Raising a lower bound with batches of operators: 6 electrons in 5 orbitals of [F···CH₃···SH]⁻ with C 1.56 Å from F and 2.50 Å from S

The reacting complex [F···CH₃···SH]⁻, with C 1.56 Å from F and 2.50 Å from S, in a straight line. Bond lengths in Å: C–H3 1.08. We keep 6 electrons in 5 atom-centred combinations of RHF/6-31G* orbitals, and freeze the other 30. They are 1 = p(C→F), 2 = sp(F→C), 3 = sp(C→H3), 4 = s(H3), 5 = p(F).

Let a_p and b_p remove an up and a down electron from orbital p, and E_pq = a_p†a_q + b_p†b_q. Then H = Σ h_pq E_pq + ½ Σ (pq|rs) (E_pq E_rs − δ_qr E_ps) is defined by these rounded integrals, with h_pq = h_qp and (pq|rs) = (qp|rs) = (rs|pq). Any others are set to zero. That can drop small repulsion integrals, apart from their mean field, which we add to h. With that and the rounding, this H is only a model of the active space. Energies are in millihartree.
h11 = −2284, h22 = −3691, h33 = −2305, h44 = −1814, h55 = −3254, h12 = −368, h13 = −211, h14 = −52, h15 = −9, h23 = −35, h24 = −15, h25 = −9, h34 = −441, h35 = −26, h45 = −2
(11|11) = 662, (11|22) = 450, (11|33) = 622, (11|44) = 375, (11|55) = 368, (22|22) = 1072, (22|33) = 363, (22|44) = 272, (22|55) = 844, (33|33) = 816, (33|44) = 505, (33|55) = 309, (44|44) = 828, (44|55) = 248, (55|55) = 886
(12|12) = 14, (13|13) = 65, (14|14) = 4, (15|15) = 4, (23|23) = 2, (25|25) = 73, (34|34) = 15
(11|12) = 19, (11|13) = 29, (11|14) = 2, (11|23) = 3, (11|34) = −11, (22|12) = 19, (22|13) = 46, (22|14) = 6, (22|23) = −12, (22|24) = 2, (22|34) = −3, (33|12) = −2, (33|13) = 13, (33|14) = −3, (33|15) = 4, (33|25) = 4, (33|34) = 12, (33|35) = −6, (44|12) = 2, (44|13) = 12, (44|14) = −15, (44|15) = 5, (44|25) = 6, (44|34) = 28, (44|35) = −2, (55|12) = 5, (55|13) = 34, (55|14) = 6, (55|23) = −12, (55|24) = 2
(12|13) = 11, (12|35) = 2, (13|15) = 2, (13|23) = −4, (13|25) = 4, (13|34) = 2, (13|35) = 2, (15|25) = 4

E₀ is the lowest energy of this finite-basis H for 6 electrons with total spin 0. ⟨H⟩ is linear in the moments γ_pq = ⟨E_pq⟩ and Γ(pq|rs) = ⟨E_pq E_rs⟩ − δ_qr γ_ps, the spin-free one- and two-electron reduced density matrices (RDMs). As H is real, we can take the state to be real, with γ_pq = γ_qp and Γ(pq|rs) = Γ(rs|pq) = Γ(qp|sr). Minimizing ⟨H⟩ over all values of the moments that meet a chosen set of necessary conditions is a semidefinite program, and gives a lower bound (the variational 2-RDM method, or bootstrap).

Our operators are the excitations E_pq, the triplet excitations M_pq = √6 b_p†a_q, the singlet pairs S_pq = b_q a_p + b_p a_q, the triplet pairs T_pq = √6 a_q a_p, the hole pairs S† and T†, and c_p = √2 a_p and c†. The square roots only clear fractions. Averaging a state over all directions of its spin leaves γ and Γ unchanged, so we always do so, for trial states too. Then γ and Γ determine the averages of our operators' products, through ⟨a_p†a_q⟩ = γ_pq/2, ⟨a_p†b_r†b_s a_q⟩ = [2Γ(pq|rs) + Γ(ps|rq)]/6 and ⟨a_p†a_r†a_s a_q⟩ = [Γ(pq|rs) − Γ(ps|rq)]/6, and the same with a and b exchanged.

The N-representability conditions that we impose are:
- Sum rules, two for the number of electrons and one for the total spin: Σ γ_pp = 6, Σ_r Γ(pq|rr) = 5γ_pq and Σ_r Γ(pr|rq) = −γ_pq.
- The square O†O has ⟨O†O⟩ ≥ 0 for every real combination O of the operators in a chosen basis, so that their moment matrix ⟨A†B⟩ is positive semidefinite. It has a block for each type of operator, and the constant 1 counts as type E. Complete blocks give the P (S, T), Q (S†, T†) and G (E, M) conditions.

For a cubic operator O, the three-body terms cancel in the anticommutator {O†, O} = O†O + OO†, which we take as its square. So ⟨{O†, O}⟩ ≥ 0 is one more condition on the same moments (Erdahl). Cubic operators in the basis get blocks of their own, with entries ⟨{A†, B}⟩. The blocks Ec and Ma hold the products E_pq c_r (spin 1/2) and M_pq a_r (spin 3/2), and if complete they give the T2 condition. Sc and Ta hold S_pq c_r (spin 1/2) and T_pq a_r (spin 3/2), and give T1. Not all are independent, as S_pq c_r + S_qr c_p + S_rp c_q = 0.

This H is small enough to diagonalize, so we do that first. To make a trial state, we take the main kets of the exact lowest state, and optimize and round their amplitudes. This trial state, which we don't normalize, gives an upper bound. In its kets, pq creates the singlet pair a_p†b_q† + a_q†b_p†, and pp creates a_p†b_p†.
ψ = 500|22 34 55⟩ + 499|22 33 55⟩ + 347|22 44 55⟩ + 322|12 34 55⟩ + 295|12 33 55⟩ + 236|12 44 55⟩ + 122|11 34 55⟩ + 107|11 33 55⟩ + 97|11 44 55⟩ − 34|24 33 55⟩ − 22|11 22 55⟩ − 20|22 33 45⟩ + 19|23 44 55⟩ − 14|11 23 55⟩ − 13|11 24 55⟩ − 13|14 33 55⟩ + 13|22 35 44⟩ + 10|13 24 55⟩ − 9|12 33 45⟩ + 8|13 22 55⟩ + 7|13 44 55⟩ + 7|14 22 55⟩ − 6|11 22 34⟩ + 6|12 35 44⟩ − 5|11 22 33⟩ − 5|11 22 44⟩ − 2|11 33 45⟩ + 2|11 35 44⟩
Its energy is U ≈ −11079.179, and its correlation energy, counted from the determinant of its most occupied natural orbitals, is 30. The orbitals hold 0.49, 1.51, 1.12, 0.88 and 2.00 electrons. By the gap we mean U minus the lower bound, and by a gain or loss a rise or fall of the lower bound. We also use E₀ to judge our progress and decide when to stop.

We start with every linear and quadratic operator in the basis. The bound is then −11080.130.

For a large molecule, one solve for each operator is too slow, so here we add batches of up to 7. A candidate is an operator or small group that would give its block a negative eigenvalue at the minimizer, and its square is that of the lowest eigenvector. In each round we shortlist up to 80 candidates, by cheap estimates that use ψ. Choices are made before rounding, and ties or very near ties are broken arbitrarily. Gains, losses and computed bounds follow from the rounded gaps, so a very small gain or loss shows as zero. Moments, matrix entries, weights and other diagnostics are each rounded from unrounded values, so they can disagree in the last digits, or show as zero when small. Numbers are computed in floating point unless they are called proved. Proved bounds are rounded outwards, and the windows between them come from the printed numbers, as do percentages. By the minimizer we mean the optimal moments, taken near their analytic centre if they aren't unique.

If a square averages to −v at the minimizer, forcing it up to zero should raise the bound by about kv²/2, where k is its stiffness. A new operator often gains more than that, since it allows other squares too. One extra solve gives the stiffness of every square: 1/k = gᵀ(∇²Φ)⁻¹g, where g is the gradient of that average with respect to the independent moments, and Φ = −μ Σ log det is the interior-point solver's barrier, summed over the blocks and scalar inequalities, at the central path's point with μ = gap/200.

Candidates can overlap, if they push the minimizer the same way. With C_ij = g_iᵀ(∇²Φ)⁻¹g_j, the overlap of two is C_ij/√(C_ii C_jj), and a batch's joint estimate is the maximum of w·v − wᵀCw/2 over weights w ≥ 0. We fill batches in several ways: by violation per operator, by estimate per operator, by whatever adds most to the joint estimate per operator, and by estimate within each of the two most promising blocks, if that gives a full batch that is new. To offset the factors √6, we divide the violations in blocks Ma and Ta by 1.5 before comparing them. We then solve again for each batch and keep the best. The gains of single candidates and pairs are shown only for comparison, and the pairs are mostly those with the lowest and highest overlaps.

The dual solution is a certificate: it writes ⟨H⟩ as the bound plus nonnegative terms, such as weighted squares. A term's slack is its value in ψ, so the slacks add up to the gap and show where the bound, or ψ, falls short. In a tight certificate, an operator's square can therefore have a large weight only if the operator nearly annihilates ψ. A certificate's split into squares isn't unique, so squares that we quote in different places can come from different splits.

Round 1. The gap is 0.951.
Terms with most slack, taking at most one from each block: the square of E44 + 0.9 E33 + 0.41 E13 − 1.7 + … with weight 123 has 0.37; the square of M33 − 0.75 M11 + 0.68 M44 + 0.58 M43 + … with weight 30 has 0.14; the square of T12† − 0.1 T23† + 0.1 T34† − 0.05 T15† + … with weight 270 has 0.09.
The off-diagonal moments that lower the minimizer's energy most, relative to ψ, are Γ(13|31) = −0.289 (−0.277 in ψ; coefficient 65 in ⟨H⟩, counting every term with this moment), Γ(13|55) = 0.076 (0.080 in ψ; coefficient 68 in ⟨H⟩) and Γ(13|13) = −0.0159 (−0.0125 in ψ; coefficient 65 in ⟨H⟩).
The candidates in any of the batches:
add | lowest eigenvector of the enlarged matrix | eigenvalue −v | eigenvector's square in ψ | k | kv²/2 | gain
M11a2, M11a3, M32a3 | M11a2 + 0.03 M11a3 + 0.03 M32a3 | −0.0015 | 0.00082 | 100000 | 0.11 | 0.111
M11a4, M12a3, M22a3, M33a4 | 0.8 M33a4 − 0.4 M11a4 + 0.3 M12a3 + 0.2 M22a3 | −0.0024 | 0.0037 | 22000 | 0.063 | 0.071
S11c4, S12c4, S13c2, S23c1 | 0.9 S13c2 − 0.3 S23c1 + 0.2 S11c4 + 0.2 S12c4 | −0.0029 | 0.0031 | 22000 | 0.093 | 0.094
S13c4, S14c2, S14c3 | 0.7 S13c4 − 0.7 S14c3 + 0.06 S14c2 | −0.0018 | 0.0016 | 54000 | 0.087 | 0.091
Some pairs of them:
one | other | overlap | gain from both
M11a2, M11a3, M32a3 | M11a4, M12a3, M22a3, M33a4 | 0.36 | 0.186
M11a2, M11a3, M32a3 | S13c4, S14c2, S14c3 | 0.70 | 0.114
M11a4, M12a3, M22a3, M33a4 | S11c4, S12c4, S13c2, S23c1 | 0.92 | 0.094
S11c4, S12c4, S13c2, S23c1 | S13c4, S14c2, S14c3 | 0.50 | 0.184
The batches:
filled by | candidates | sum of estimates | joint estimate | gain
most violated | S11c4, S12c4, S13c2, S23c1; S13c4, S14c2, S14c3 | 0.180 | 0.12 | 0.184
highest estimates | M11a2, M11a3, M32a3; S13c4, S14c2, S14c3 | 0.197 | 0.12 | 0.114
best joint estimate | M11a2, M11a3, M32a3; S11c4, S12c4, S13c2, S23c1 | 0.203 | 0.14 | 0.132
block Ma only | M11a2, M11a3, M32a3; M11a4, M12a3, M22a3, M33a4 | 0.173 | 0.13 | 0.186
We keep M11a2, M11a3, M11a4, M12a3, M22a3, M32a3 and M33a4.

Round 2. The gap is 0.765.
The candidates in any of the batches:
add | eigenvector | −v | in ψ | k | kv²/2 | gain
M12a4, M41a2 | 0.9 M41a2 − 0.2 M22a3 − 0.2 M11a3 + 0.2 M12a3 + … | −0.0026 | 0.00080 | 50000 | 0.17 | 0.284
M13a4 | 0.7 M33a4 + 0.5 M13a4 − 0.4 M11a2 − 0.3 M11a4 + … | −0.0010 | 0.0025 | 35000 | 0.018 | 0.036
M21a2 | 0.7 M33a4 + 0.6 M21a2 + 0.3 M22a3 − 0.2 M11a4 + … | −0.00085 | 0.0012 | 140000 | 0.051 | 0.046
M21a3 | 0.6 M12a3 + 0.5 M33a4 + 0.3 M21a3 + 0.3 M22a3 + … | −0.0017 | 0.0014 | 35000 | 0.051 | 0.069
M21a4, M41a2 | 0.8 M41a2 − 0.3 M22a3 − 0.3 M11a4 + 0.2 M21a4 + … | −0.0032 | 0.00065 | 28000 | 0.14 | 0.261
M23a4 | 0.7 M23a4 − 0.6 M33a4 + 0.3 M11a2 − 0.2 M22a3 + … | −0.0013 | 0.0010 | 46000 | 0.039 | 0.054
M23a5 | 0.8 M11a2 + 0.4 M22a3 + 0.4 M11a3 − 0.006 M23a5 + … | −0.000026 | 0.00030 | 1700000 | 0.001 | 0.003
M31a3 | 0.9 M33a4 + 0.3 M11a2 − 0.3 M11a4 − 0.03 M31a3 + … | −0.0012 | 0.0018 | 81000 | 0.058 | 0.066
M31a4 | 0.9 M33a4 − 0.3 M11a4 + 0.2 M22a3 + 0.05 M31a4 + … | −0.0010 | 0.0020 | 90000 | 0.045 | 0.039
M31a4, M43a4 | 0.8 M33a4 + 0.4 M43a4 − 0.2 M11a4 + 0.2 M12a3 + … | −0.0019 | 0.0012 | 100000 | 0.18 | 0.116
M41a2 | 0.9 M41a2 + 0.3 M33a4 + 0.2 M12a3 − 0.2 M11a4 + … | −0.0017 | 0.0014 | 39000 | 0.056 | 0.076
M41a4 | 0.9 M33a4 + 0.3 M11a2 − 0.3 M11a4 + 0.03 M41a4 + … | −0.0012 | 0.0019 | 81000 | 0.058 | 0.065
Some pairs of them:
one | other | overlap | gain from both
M13a4 | M21a4, M41a2 | 0.08 | 0.275
M21a2 | M21a4, M41a2 | −0.19 | 0.352
M31a3 | M41a4 | 1.00 | 0.067
M31a4 | M41a4 | 0.96 | 0.133
The batches:
filled by | candidates | sum of estimates | joint estimate | gain
most violated | M21a3; M41a2; M23a4; M31a3; M41a4; M31a4; M13a4 | 0.325 | 0.14 | 0.376
highest estimates | M31a4, M43a4; M12a4, M41a2; M31a3; M41a4; M21a3 | 0.517 | 0.33 | 0.456
best joint estimate | M31a4, M43a4; M21a4, M41a2; M21a2; M23a4; M23a5 | 0.411 | 0.39 | 0.486
We keep M21a2, M21a4, M23a4, M23a5, M31a4, M41a2 and M43a4. The new certificate has M21a4 in the square of M41a2 − 0.76 M22a3 − 0.59 M11a3 + 0.2 M21a4 − 0.2 M11a4 + …, with weight 67, and its cross terms with M21a4 supply 16 of the coefficient 38 of Γ(11|12) in ⟨H⟩.

Round 3. The gap is 0.279.
The candidates in any of the batches:
add | eigenvector | −v | in ψ | k | kv²/2 | gain
M12a4 | 0.5 M41a2 − 0.4 M21a4 + 0.4 M11a4 − 0.4 M12a4 + … | −0.0019 | 0.00029 | 38000 | 0.069 | 0.055
M13a4 | 0.7 M13a4 + 0.5 M33a4 − 0.4 M23a4 − 0.2 M11a4 + … | −0.0022 | 0.00040 | 17000 | 0.041 | 0.071
M21a3 | 0.5 M11a2 + 0.5 M12a3 + 0.4 M21a3 + 0.4 M22a3 + … | −0.0014 | 0.00031 | 35000 | 0.034 | 0.037
M21a5 | 0.6 M41a2 − 0.5 M23a4 − 0.3 M11a2 + 0.03 M21a5 + … | −0.00017 | 0.00033 | 560000 | 0.008 | 0.009
M31a2 | 0.7 M31a2 − 0.6 M11a2 − 0.2 M23a4 − 0.2 M33a4 + … | −0.0019 | 0.00022 | 26000 | 0.047 | 0.059
M32a4 | 0.8 M23a4 + 0.3 M41a2 + 0.3 M31a4 + 0.2 M32a4 + … | −0.0014 | 0.00043 | 47000 | 0.046 | 0.070
M41a3 | 0.6 M23a4 − 0.4 M41a3 − 0.3 M11a2 + 0.3 M22a3 + … | −0.0016 | 0.0010 | 24000 | 0.031 | 0.058
M42a3 | 0.8 M23a4 + 0.4 M41a2 − 0.3 M32a3 − 0.2 M42a3 + … | −0.0010 | 0.00037 | 40000 | 0.020 | 0.030
Some pairs of them:
one | other | overlap | gain from both
M13a4 | M21a5 | −0.09 | 0.081
M13a4 | M31a2 | 0.79 | 0.089
M31a2 | M32a4 | 0.39 | 0.103
M32a4 | M42a3 | 0.73 | 0.080
The batches:
filled by | candidates | sum of estimates | joint estimate | gain
most violated | M13a4; M12a4; M31a2; M41a3; M32a4; M21a3; M42a3 | 0.288 | 0.10 | 0.156
highest estimates | M12a4; M32a4; M31a2; M13a4; M21a3; M41a3; M42a3 | 0.288 | 0.10 | 0.156
best joint estimate | M12a4; M32a4; M31a2; M21a5; M13a4; M21a3; M41a3 | 0.276 | 0.11 | 0.160
We keep M12a4, M13a4, M21a3, M21a5, M31a2, M32a4 and M41a3. To see why M12a4 and M12a3 go together, note that M12a4|22 34 55⟩ = M12a3|22 33 55⟩. These kets have amplitudes 500 and 499 in ψ, so they cancel in M12a4 − M12a3. Its square averages to 0.47 in ψ, against 1.5 for M12a4 alone. The new certificate has M12a4 in the square of M21a4 − 0.85 M11a4 + 0.74 M12a4 − 0.54 M12a3 + …, with weight 26.

Round 4. The gap is 0.119.
Slack in each block or other part of the certificate, leaving out any that rounds to zero: E 0.042, M 0.006, S 0.001, S† 0.014, T† 0.013, Ma 0.043.
Terms with most slack: the square of E33 − 0.87 E34 − 0.83 E44 + 0.65 E43 + … with weight 172 has 0.026; the square of M11a2 − 0.9 M13a4 + 0.72 M23a4 + 0.54 M21a2 + … with weight 31 has 0.013; the square of T12† − 0.45 T15† + 0.38 T34† − 0.26 T23† + … with weight 62 has 0.008.
The candidates in any of the batches:
add | eigenvector | −v | in ψ | k | kv²/2 | gain
M12a5 | 0.4 M23a4 + 0.4 M11a4 − 0.4 M21a4 − 0.04 M12a5 + … | −0.000052 | 0.00011 | 780000 | 0.001 | 0.002
M22a4 | 0.6 M22a4 + 0.5 M21a4 + 0.4 M12a4 − 0.3 M33a4 + … | −0.00011 | 0.00012 | 220000 | 0.001 | 0.003
M24a5 | 0.9 M13a4 − 0.2 M11a2 − 0.1 M23a4 − 0.09 M24a5 + … | −0.00016 | 0.000037 | 830000 | 0.011 | 0.013
M31a3 | 0.7 M23a4 − 0.5 M21a2 − 0.3 M21a4 − 0.1 M31a3 + … | −0.00013 | 0.000072 | 660000 | 0.006 | 0.011
M31a5 | 0.6 M23a4 + 0.5 M13a4 − 0.3 M11a2 + 0.014 M31a5 + … | −0.000084 | 0.000083 | 1200000 | 0.004 | 0.005
M32a5 | 0.6 M23a4 + 0.5 M13a4 − 0.3 M11a2 + 0.008 M32a5 + … | −0.000072 | 0.000079 | 1400000 | 0.004 | 0.004
M33a5 | 0.8 M33a4 + 0.3 M41a2 + 0.3 M21a2 + 0.024 M33a5 + … | −0.000090 | 0.000088 | 410000 | 0.002 | 0.003
M41a4 | 0.7 M23a4 − 0.4 M21a2 − 0.3 M21a4 + 0.1 M41a4 + … | −0.00012 | 0.00010 | 870000 | 0.006 | 0.009
M41a5 | 0.6 M23a4 + 0.5 M13a4 − 0.4 M11a2 − 0.013 M41a5 + … | −0.000079 | 0.000086 | 1300000 | 0.004 | 0.005
M42a3, M52a4 | 0.6 M41a3 + 0.5 M31a4 − 0.4 M42a3 − 0.2 M11a3 + … | −0.00021 | 0.00010 | 110000 | 0.002 | 0.016
M42a5 | 0.6 M23a4 + 0.5 M13a4 − 0.3 M11a2 − 0.007 M42a5 + … | −0.000072 | 0.000080 | 1400000 | 0.004 | 0.004
M43a5 | 0.8 M33a4 + 0.3 M21a2 + 0.2 M41a2 − 0.03 M43a5 + … | −0.000093 | 0.000080 | 380000 | 0.002 | 0.003
M52a3 | 0.6 M13a4 − 0.5 M11a2 − 0.4 M23a4 + 0.012 M52a3 + … | −0.000033 | 0.00013 | 720000 | <0.001 | 0.002
M54a5 | 0.7 M33a4 − 0.5 M54a5 − 0.3 M21a4 − 0.3 M12a4 + … | −0.000060 | 0.000061 | 770000 | 0.001 | 0.003
Some pairs of them:
one | other | overlap | gain from both
M12a5 | M31a3 | −0.04 | 0.013
M24a5 | M33a5 | −0.23 | 0.019
M31a5 | M41a5 | 0.99 | 0.005
M32a5 | M42a5 | 0.99 | 0.005
The batches:
filled by | candidates | sum of estimates | joint estimate | gain
most violated | M24a5; M31a3; M41a4; M42a3, M52a4; M22a4; M43a5 | 0.028 | 0.018 | 0.036
highest estimates | M24a5; M41a4; M31a3; M31a5; M41a5; M32a5; M42a5 | 0.039 | 0.015 | 0.027
best joint estimate | M24a5; M33a5; M31a5; M12a5; M52a3; M31a3; M54a5 | 0.025 | 0.020 | 0.034
We keep M22a4, M24a5, M31a3, M41a4, M42a3, M43a5 and M52a4. The new certificate has M31a3 in the square of M21a2 − 0.61 M31a4 − 0.59 M41a3 + 0.25 M31a3 + …, with weight 48.

Round 5. The gap is 0.083.
The candidates in any of the batches:
add | eigenvector | −v | in ψ | k | kv²/2 | gain
M11a5 | 0.5 M21a4 + 0.4 M22a4 + 0.3 M12a4 + 0.1 M11a5 + … | −0.000080 | 0.00010 | 300000 | 0.001 | 0.003
M22a5 | 0.5 M21a4 + 0.4 M22a4 + 0.4 M21a5 − 0.1 M22a5 + … | −0.000066 | 0.00011 | 340000 | 0.001 | 0.003
M31a5 | 0.6 M23a4 + 0.5 M13a4 + 0.4 M31a4 + 0.03 M31a5 + … | −0.000059 | 0.000047 | 740000 | 0.001 | 0.003
M32a5 | 0.7 M23a4 + 0.5 M13a4 + 0.4 M32a4 + 0.012 M32a5 + … | −0.000043 | 0.000047 | 1300000 | 0.001 | 0.003
M34a5 | 0.9 M33a4 + 0.3 M13a4 + 0.2 M32a4 − 0.1 M34a5 + … | −0.00011 | 0.000072 | 190000 | 0.001 | 0.004
M41a5 | 0.6 M23a4 + 0.5 M32a4 + 0.4 M13a4 − 0.03 M41a5 + … | −0.000081 | 0.000041 | 540000 | 0.002 | 0.003
M42a4 | 0.7 M23a4 + 0.4 M13a4 + 0.3 M42a4 + 0.3 M32a4 + … | −0.000047 | 0.000034 | 1500000 | 0.002 | 0.004
M42a5 | 0.6 M23a4 + 0.5 M32a4 + 0.5 M42a3 − 0.015 M42a5 + … | −0.000074 | 0.000042 | 820000 | 0.002 | 0.005
M44a5 | 0.8 M33a4 + 0.3 M13a4 + 0.3 M23a4 + 0.1 M44a5 + … | −0.000072 | 0.000061 | 350000 | 0.001 | 0.003
M51a2 | 0.5 M22a3 + 0.3 M51a2 + 0.3 M41a4 + 0.3 M12a3 + … | −0.000090 | 0.00016 | 48000 | <0.001 | 0.003
M51a4 | 0.5 M13a4 − 0.5 M21a2 + 0.4 M21a4 + 0.011 M51a4 + … | −0.000011 | 0.000088 | 7800000 | <0.001 | 0.001
M52a3 | 0.7 M23a4 + 0.4 M13a4 + 0.4 M41a4 + 0.05 M52a3 + … | −0.000027 | 0.000025 | 4400000 | 0.002 | 0.003
M52a5 | 0.7 M23a4 + 0.4 M13a4 − 0.3 M52a5 + 0.3 M32a4 + … | −0.000048 | 0.000038 | 1400000 | 0.002 | 0.004
M53a4 | 0.4 M33a4 + 0.3 M12a3 − 0.3 M31a4 − 0.1 M53a4 + … | −0.000046 | 0.000072 | 810000 | 0.001 | 0.004
Some pairs of them:
one | other | overlap | gain from both
M31a5 | M41a5 | 0.97 | 0.007
M42a4 | M51a4 | −0.04 | 0.005
M42a4 | M52a5 | 0.99 | 0.004
M51a2 | M51a4 | −0.31 | 0.004
The batches:
filled by | candidates | sum of estimates | joint estimate | gain
most violated | M34a5; M51a2; M41a5; M11a5; M42a5; M44a5; M22a5 | 0.008 | 0.004 | 0.014
highest estimates | M42a5; M41a5; M42a4; M52a5; M52a3; M31a5; M32a5 | 0.012 | 0.002 | 0.014
best joint estimate | M42a5; M11a5; M53a4; M34a5; M51a4; M22a5; M52a3 | 0.008 | 0.005 | 0.016
We keep M11a5, M22a5, M34a5, M42a5, M51a4, M52a3 and M53a4.

With 35 operators added, the bound is −11079.246 and the gap is 0.067. We stop here, because little is left to gain in this way.

Gains from completing one block: Ec → 0.051; Ma → 0.018; Sc → 0.014; Ta → 0.000.
Completing every cubic block would leave a gap of 0.016.

The sum-of-squares certificate for the conditions that we chose, rounded to rational numbers and verified in exact arithmetic, proves E₀ ≥ −11079.246. These are some of its main squares:
weight | operator | slack
152 | M23a4 + 0.26 M21a2 + 0.15 M41a4 + 0.13 M32a4 + … | 0.003
82 | M13a4 − 0.37 M21a2 − 0.28 M11a2 + 0.22 M33a4 + … | 0.003
68 | M21a2 + 0.31 M33a4 − 0.29 M43a4 − 0.22 M11a3 + … | 0.002
44 | M11a4 + 0.67 M22a4 + 0.4 M22a3 − 0.31 M21a4 + … | 0.003
42 | M42a3 − 0.95 M41a3 − 0.85 M31a4 + 0.7 M32a4 + … | 0.004
25 | M21a4 + 0.81 M22a4 + 0.79 M12a4 − 0.57 M12a3 + … | 0.008
Note that (M11a4)†|12 34 55⟩ = −(M22a4)†|12 34 55⟩ and (M11a4)†|13 24 55⟩ = (M22a4)†|12 34 55⟩. In ψ, |12 34 55⟩ and |13 24 55⟩ have amplitudes 322 and 10, so they cancel in the adjoint of M11a4 + 0.97 M22a4. Its square averages to 0.003 in ψ, against 1.3 for M11a4 alone.
Note that M32a4|22 44 55⟩ = −M42a3|22 33 55⟩. These kets have amplitudes 347 and 499 in ψ, so they cancel in M32a4 + 0.7 M42a3. Its square averages to 0.075 in ψ, against 1.0 for M32a4 alone.

With the trial state, we have proved −11079.246 ≤ E₀ ≤ −11079.178, a window of 0.068, or 0.23% of ψ's correlation energy. Our earlier diagonalization gave E₀ ≈ −11079.195, so the lower bound is off by 0.051 and the upper by 0.017.